Twelve impenetrable particles of unequal masses

Point particles of masses 4, 4, 4, 6, 4, 3, 6, 6, 1, 2, 2 and 6 keep that order in a hard box of length 1. H = −Σ(1/mᵢ)∂ᵢ², and ψ vanishes at every contact, so this is a billiard in a 12-simplex. Bound its ground energy E, in units of π².

Bounds are rounded outwards (lower ones down, upper ones up). Percentages come from the printed bounds.

Equal masses m are free fermions with E = 650/m, and adding mass lowers E, so 325/3 ≤ E ≤ 650.

Let s₀, …, s₁₂ be the gaps. Their product φ is positive, and its local energy Hφ/φ, whose minimum is a lower bound (Barta), is 1/(2s₀s₁) + 1/(2s₁s₂) + 1/(2s₂s₃) + 1/(3s₃s₄) + 1/(2s₄s₅) + 2/(3s₅s₆) + 1/(3s₆s₇) + 1/(3s₇s₈) + 2/(s₈s₉) + 1/(s₉s₁₀) + 1/(s₁₀s₁₁) + 1/(3s₁₁s₁₂). Apply AM–GM with the weights (5, 4, 4, 3, 4, 5, 3, 3, 8, 4, 5, 4)/52. The resulting monomial is least at s = (5, 9, 8, 7, 7, 9, 8, 6, 11, 12, 9, 9, 4)/104, so π²E ≥ 8×52³/(4⁴·5⁵·6⁶·7¹⁴·8²⁸·9³⁶·10⁵·11¹¹·12¹²·15⁵·16¹²·18⁹·20⁵·24⁴)^(1/52), or E ≥ 118.5.

Dropping the kinetic energy of every (k + 1)-th particle turns it into a wall that may stand anywhere. A block between walls costs e/length², and by Hölder the blocks together cost at least (Σ∛e)³. Unequal blocks are triangles and tetrahedra, certified by finite elements. Their e and all cube roots are rounded down.

k | frozen particles | blocks' masses and e | cost
1 | 1, 3, 5, 7, 9, 11 | (4) 1/4; (6) 1/6; (3) 1/3; (6) 1/6; (2) 1/2; (6) 1/6 | (0.629 + 0.550 + 0.693 + 0.550 + 0.793 + 0.550)³ ≥ 53.36
1 | 2, 4, 6, 8, 10, 12 | (4) 1/4; (4) 1/4; (4) 1/4; (6) 1/6; (1) 1; (2) 1/2 | (0.629 + 0.629 + 0.629 + 0.550 + 1 + 0.793)³ ≥ 75.68
2 | 1, 4, 7, 10 | (4, 4) 5/4; (4, 3) 1.450; (6, 1) 2.475; (2, 6) 1.555 | (1.077 + 1.131 + 1.352 + 1.158)³ ≥ 105.0
2 | 2, 5, 8, 11 | (4) 1/4; (4, 6) 1.031; (3, 6) 1.214; (1, 2) 3.643; (6) 1/6 | (0.629 + 1.010 + 1.066 + 1.538 + 0.550)³ ≥ 110.1
2 | 3, 6, 9, 12 | (4, 4) 5/4; (6, 4) 1.031; (6, 6) 5/6; (2, 2) 5/2 | (1.077 + 1.010 + 0.941 + 1.357)³ ≥ 84.31
3 | 1, 5, 9 | (4, 4, 6) 3.062; (3, 6, 6) 3.054; (2, 2, 6) 5.063 | (1.452 + 1.450 + 1.717)³ ≥ 98.54
3 | 2, 6, 10 | (4) 1/4; (4, 6, 4) 3.132; (6, 6, 1) 5.220; (2, 6) 1.555 | (0.629 + 1.463 + 1.734 + 1.158)³ ≥ 123.8
3 | 3, 7, 11 | (4, 4) 5/4; (6, 4, 3) 3.419; (6, 1, 2) 6.729; (6) 1/6 | (1.077 + 1.506 + 1.887 + 0.550)³ ≥ 126.5
3 | 4, 8, 12 | (4, 4, 4) 7/2; (4, 3, 6) 3.381; (1, 2, 2) 9.163 | (1.518 + 1.500 + 2.092)³ ≥ 133.4

Each particle moves in k of its k + 1 rows, so E ≥ 53.36 + 75.68 ≥ 129.0, E ≥ (105.0 + 110.1 + 84.31)/2 ≥ 149.7 and E ≥ (98.54 + 123.8 + 126.5 + 133.4)/3 ≥ 160.7. From above, try Πsᵃ, with a power a for each gap.

gap | adjacent Σ1/m | a | Σ(1/m)/(2a − 1) | mean s
s₀ | 1/4 | 5/4 | 1/6 | 3.5/51.5 = 0.068
s₁ | 1/4 + 1/4 = 1/2 | 3/2 | 1/4 | 4/51.5 = 0.078
s₂ | 1/4 + 1/4 = 1/2 | 3/2 | 1/4 | 4/51.5 = 0.078
s₃ | 1/4 + 1/6 = 5/12 | 5/4 | 5/18 | 3.5/51.5 = 0.068
s₄ | 1/6 + 1/4 = 5/12 | 5/4 | 5/18 | 3.5/51.5 = 0.068
s₅ | 1/4 + 1/3 = 7/12 | 3/2 | 7/24 | 4/51.5 = 0.078
s₆ | 1/3 + 1/6 = 1/2 | 3/2 | 1/4 | 4/51.5 = 0.078
s₇ | 1/6 + 1/6 = 1/3 | 5/4 | 2/9 | 3.5/51.5 = 0.068
s₈ | 1/6 + 1 = 7/6 | 2 | 7/18 | 5/51.5 = 0.097
s₉ | 1 + 1/2 = 3/2 | 2 | 1/2 | 5/51.5 = 0.097
s₁₀ | 1/2 + 1/2 = 1 | 7/4 | 2/5 | 4.5/51.5 = 0.087
s₁₁ | 1/2 + 1/6 = 2/3 | 3/2 | 1/3 | 4/51.5 = 0.078
s₁₂ | 1/6 | 1 | 1/6 | 3/51.5 = 0.058

With Σ(2a + 1) = 51.5 and the fourth column's sum, Dirichlet's integral gives π²E ≤ 50.5×49.5×(151/40)/4. A polynomial factor improves on it:

degree | terms | E ≤ | excess over 160.7 | time
0 | 1 | 239.1 | 49% | 9 ms
1 | 13 | 234.7 | 46% | 10 ms
2 | 91 | 218.5 | 36% | 20 ms
3 | 455 | 212.8 | 32% | 0.4 s

So 160.7 ≤ E ≤ 212.8, where the lower bound is that of k = 3. The last trial state has the mean gaps (0.060, 0.074, 0.074, 0.069, 0.069, 0.078, 0.074, 0.066, 0.100, 0.107, 0.094, 0.082, 0.053).